How a Zeeman field on C5 polarizes the rest of p-quinone methide

p-Quinone methide, C₇H₆O, is the planar ring C(O)–CH–CH–C(CH₂)–CH–CH, numbered 1 to 6 in that order, with O7 on C1 and C8 on C4. The ring atoms lie on a circle in the yz plane, with z pointing from its centre to C1 and numbers increasing from +z towards +y, and outside bonds are radial (120° angles within substituents). Its bonds, and their symmetric copies, are C1–C2 = 1.48, C2–C3 = 1.36, C3–C4 = 1.46, C1–O7 = 1.23, C4–C8 = 1.36 and C–H = 1.09 Å. Ĥ is the Coulomb Hamiltonian of 8 π electrons (48 more are frozen) in 8 orbitals: π₁² π₂² π₃² π₄² of Hartree–Fock (RHF) in cc-pVDZ, and the 4 virtual π combinations closest to the STO-3G space. Its rounded integrals define a finite-basis problem, not the continuum one. Energies are in Eh, with totals counted from E(RHF) = −343.420 Eh. The Fock levels are π₁ −0.551 (29% on C1), π₂ −0.477 (29% on C4), π₃ −0.381, π₄ −0.328 (31% on C8), π₅ 0.109 (29% on C8), π₆ 0.250, π₇ 0.301 (30% on C1) and π₈ 0.452. Percentages are uncertified weights of orbitals on atoms and, below, of vectors in excitations i → a of the RHF determinant (only the largest are listed).

ψ is the lowest of 924 ¹A₁ states (in C₂v), with energy E₀. Let O_b be the π spin S_z on atom b, in Löwdin-orthogonalized projections of the valence STO-3G functions. Adding −εO_a to Ĥ, where a is C5, changes ⟨O_b⟩ by εR_b to first order. Bound R_b, first when b is C2. Bounds are rounded outwards. Widths are taken from the printed bounds; other table entries, intermediate steps and diagnostics use unrounded values.

As an exception, the self-response's ratio to the uncoupled one comes from the printed numbers. Its range is rounded outwards.

R_b = 2⟨f|K⁻¹|g⟩, where K = Ĥ − E₀, and f and g are O_aψ and O_bψ, both triplets. An untimed diagonalization, then verified, supplies ψ and the gap in K ⪰ Δ for each symmetry in which f has a part:
symmetry | states | lowest state | Δ | f consists of | ‖f‖ | ‖g‖ | ⟨f, g⟩
³A₁ | 1176 | 71% π₄ → π₅ | 0.140 | 45% π₃ → π₆ and 8.6% π₂ → π₈ | 0.2883 | 0.2895 | −0.0729
³B₂ | 1176 | 53% π₃ → π₅ | 0.190 | 24% π₃ → π₈ and 21% π₃ → π₅ | 0.2851 | 0.2848 | 0.0696

For any x and y, with residuals r = f − Kx and s = g − Ky, J = ⟨f, y⟩ + ⟨x, s⟩ is off by ⟨r|K⁻¹|s⟩. As ‖2K⁻¹ − 1/Δ‖ ≤ 1/Δ, R_b lies in 2J + (⟨r, s⟩ ± ‖r‖‖s‖)/Δ, summed over symmetries (Barnsley–Robinson). With x = y = 0 this is (−0.07289 ± 0.2883×0.2895)/0.140 + (0.06960 ± 0.2851×0.2848)/0.190 ≈ [−1.18, 0.87]. Taking x = f/ω, with f's mean excitation energy ω = 0.260 and 0.267, and y likewise, gives −0.0561 + (−0.01285 ± 0.1525×0.1550)/0.140 + (0.01251 ± 0.1368×0.1356)/0.190 ≈ [−0.35, 0.19]. Later rows make J stationary in larger spaces: the span of O_cψ over all atoms c, or excitations of the determinant. Widths are relative to the uncertified R_b = −0.0721.
x and y | dimension | ms | 2J | centre shift | ± | R_b | relative width | R_a
x = y = 0 | 0 | 19 | 0 | −0.154 | 1.023 | [−1.18, 0.87] | 2840% | [0.00, 2.05]
x ∝ f, y ∝ g | 2 | 29 | −0.056 | −0.026 | 0.266 | [−0.35, 0.19] | 749% | [1.24, 1.78]
span of all O_cψ | 7 | 27 | −0.15 | 0.071 | 0.11 | [−0.19, 0.04] | 319% | [1.37, 1.60]
singles | 16 | 41 | −0.03 | −0.235 | 1.219 | [−1.49, 0.96] | 3400% | [0.93, 3.34]
up to doubles | 172 | 37 | −0.028 | −0.236 | 1.224 | [−1.49, 0.96] | 3400% | [0.97, 3.38]
up to triples | 748 | 41 | −0.068 | −0.049 | 0.22 | [−0.34, 0.11] | 624% | [1.42, 1.86]
up to quadruples | 1604 | 80 | −0.068 | −0.046 | 0.177 | [−0.30, 0.07] | 513% | [1.43, 1.79]
up to quintuples | 2180 | 120 | −0.072 | −0.0011 | 0.0057 | [−0.079, −0.067] | 17% | [1.468, 1.479]

2J is no bound off the diagonal: it is too high in the row 'x ∝ f, y ∝ g' and too low in 'span of all O_cψ'. The 7 vectors made from the correlated ψ give an interval 11 times narrower than the 172 excitations of the determinant.

For all atoms, beside the uncertified sum over uncoupled RHF orbitals:
b | bonds from C5 | ⟨f, g⟩ | uncoupled | x ∝ f, y ∝ g | span of all O_cψ | up to quintuples | first of all the trial spaces to fix the sign
C5 | 0 | 0.1644 | 0.373 | [1.24, 1.78] | [1.37, 1.60] | [1.468, 1.479] | x ∝ f, y ∝ g
C4 | 1 | −0.0209 | −0.021 | [−0.46, −0.01] | [−0.226, −0.171] | [−0.2039, −0.1953] | x ∝ f, y ∝ g
C6 | 1 | −0.1425 | −0.310 | [−1.64, −1.10] | [−1.51, −1.28] | [−1.391, −1.378] | x ∝ f, y ∝ g
C1 | 2 | 0.0046 | −0.006 | [−0.09, 0.30] | [0.081, 0.153] | [0.1145, 0.1215] | span of all O_cψ
C3 | 2 | 0.0018 | −0.003 | [−0.17, 0.37] | [−0.06, 0.18] | [0.048, 0.060] | up to quintuples
C8 | 2 | 0.0102 | 0.005 | [0.10, 0.47] | [0.254, 0.334] | [0.298, 0.310] | x ∝ f, y ∝ g
C2 | 3 | −0.0033 | −0.005 | [−0.35, 0.19] | [−0.19, 0.04] | [−0.079, −0.067] | up to quintuples
O7 | 3 | −0.0143 | −0.032 | [−0.41, −0.10] | [−0.327, −0.248] | [−0.2966, −0.2878] | x ∝ f, y ∝ g

The signs provably alternate with the number of bonds. The uncoupled estimate has the wrong sign at C1 and C3. By the best bounds on R_a, the self-response is 3.93 to 3.97 times the uncoupled one.